One electron on the bare nuclei of C₂H₄S₂ (SMILES C=C(S)S)

The 8 nuclei of C₂H₄S₂ are fixed by this idealized Z-matrix, in bohr and degrees:
C1
C2 C1 2.55
S3 C2 3.3 C1 120
S4 C2 3.3 C1 121 S3 180
H5 C1 2.05 C2 121 S3 0
H6 C1 2.05 C2 122 S3 180
H7 S3 2.55 C2 97 C1 180
H8 S4 2.55 C2 99 C1 0
One nonrelativistic electron in ℝ³ has H = −½Δ − Σ Zᵢ/rᵢ in atomic units. We enclose the deepest levels of this ion, C₂H₄S₂⁴⁷⁺.

Bounds are rounded outwards (lower ones down, upper ones up). Percentages come from the printed numbers.

Near a nucleus Z, the other 7 attract by Φ + U₁ + U₂ + …, where the multipole Uₗ has the angular mean square (Mₗrˡ)²/(2l+1), so M₁ is the field. Its 1s level should be near e = −Z²/2 − Φ. Distances are shown rounded, but all sums use them unrounded.
S3: Φ = 6/5.08 + 6/3.3 + 16/5.69 + 1/5.37 + 1/7.01 + 1/2.55 + 1/7.57 ≈ 6.666, so e ≈ −134.666. The fields, 0.55 from C2, 0.49 from S4, 0.23 from C1, 0.15 from H7 and 3 more, combine to M₁ = 1.26; M₂ = 0.245 and M₃ = 0.067.
S4: Φ = 6/5.10 + 6/3.3 + 16/5.69 + 1/7.01 + 1/5.45 + 1/5.22 + 1/2.55 ≈ 6.717, so e ≈ −134.717. The fields, 0.55 from C2, 0.49 from S3, 0.23 from C1, 0.15 from H8 and 3 more, combine to M₁ = 1.22; M₂ = 0.249 and M₃ = 0.069.

Cutting space into disjoint balls and their exterior, with Neumann conditions, lowers every level. For a nucleus alone in a ball of radius d, the slopes of hydrogen's regular s and p solutions at Zd give floors, in units of Z²: S (d = 0.9) has its first two levels above −0.501×256 and −0.127×256; C (d = 0.7) has no level under −0.522×36; H (d = 0.6) has no level under −2.557. In S3's ball the others attract by at most Σ Z/(distance − 0.9) ≈ 6/4.18 + 6/2.4 + 16/4.79 + 1/4.47 + 1/6.11 + 1/1.65 + 1/6.67, which rounds up to 8.5. The exterior's potential is harmonic, so it is lowest on some ball's surface. For each ball, here are that attraction, the floors under its first two levels, and the floor under the potential on its surface.
ball | others | first | second | surface
C1 | 12.5 | −31.3 | – | −21.1
C2 | 16.7 | −35.5 | – | −25.3
S3, S4 | 8.5 | −136.8 | −41.1 | −26.3
H7 (the worst H) | 14.7 | −17.3 | – | −16.4
So at most 2 levels lie under ρ = −41.1, set by S3's second level, and the ground energy is at least −136.8, against −1152 for the united atom. The balls tried give no ρ a full hartree above the 1s levels of C, so those aren't enclosed.

With that count, Temple's lower bound lies about σ²/(−41.1 − e) under the energy of a trial function with variance σ². A plain 1s has σ² ≈ M₁²/Z² + 9M₂²/2Z⁴ + 45M₃²/Z⁶. The factor 1 + Σ Uₗ(1/(lZ²) + r/((l+1)Z)), over l ≤ L, cancels those multipoles and gains about 9M₁²/4Z⁴ + 15M₂²/2Z⁶ + 525M₃²/8Z⁸.
S3: σ² ≈ 1.26²/256 + 0.245²/14564 + 0.067²/372827 ≈ 0.0062, and with every remainder bounded it is at most 0.0062, costing 0.0062/93.6 = 6.6×10⁻⁵. Polarizing gains 5.5×10⁻⁵ + 2.7×10⁻⁸ + 6.9×10⁻¹¹, and leaves σ² ≤ 4.5×10⁻⁶, 3.5×10⁻⁸, 2.2×10⁻⁸ for L = 1, 2, 3.
S4: σ² ≈ 1.22²/256 + 0.249²/14564 + 0.069²/372827 ≈ 0.0058, and with every remainder bounded it is at most 0.0059, costing 0.0059/93.6 = 6.3×10⁻⁵. Polarizing gains 5.1×10⁻⁵ + 2.8×10⁻⁸ + 7.3×10⁻¹¹, and leaves σ² ≤ 4.7×10⁻⁶, 3.4×10⁻⁸, 2.0×10⁻⁸ for L = 1, 2, 3.

Lehmann's method treats the 2 functions together: if (H−λ)(H−ρ) is negative on the span of m of them, m levels lie between λ and ρ. Terms between sites are bounded by Cauchy–Schwarz. This and Ritz's upper bounds take 0.2 s of interval arithmetic. The table has each level's enclosure without polarization, its widths before rounding as L grows, and the best enclosure.
level | near | L=0 | widths at L=1, 2, 3 | best | width/Φ
1 | S4 | [−134.716971, −134.716907] | 5×10⁻⁸, 3×10⁻¹⁰, 2×10⁻¹⁰ | [−134.716958872, −134.716958871] | 1×10⁻⁸%
2 | S3 | [−134.666135, −134.666067] | 5×10⁻⁸, 4×10⁻¹⁰, 2×10⁻¹⁰ | [−134.666122272, −134.666122271] | 2×10⁻⁸%

The S levels spread over at least 0.0508, from S4 up to S3. To more digits S3's e is in [−134.6660680, −134.6660679], so level 2 lies between 5.42×10⁻⁵ and 5.44×10⁻⁵ below it. The balls' −136.8 was 1.5% too low.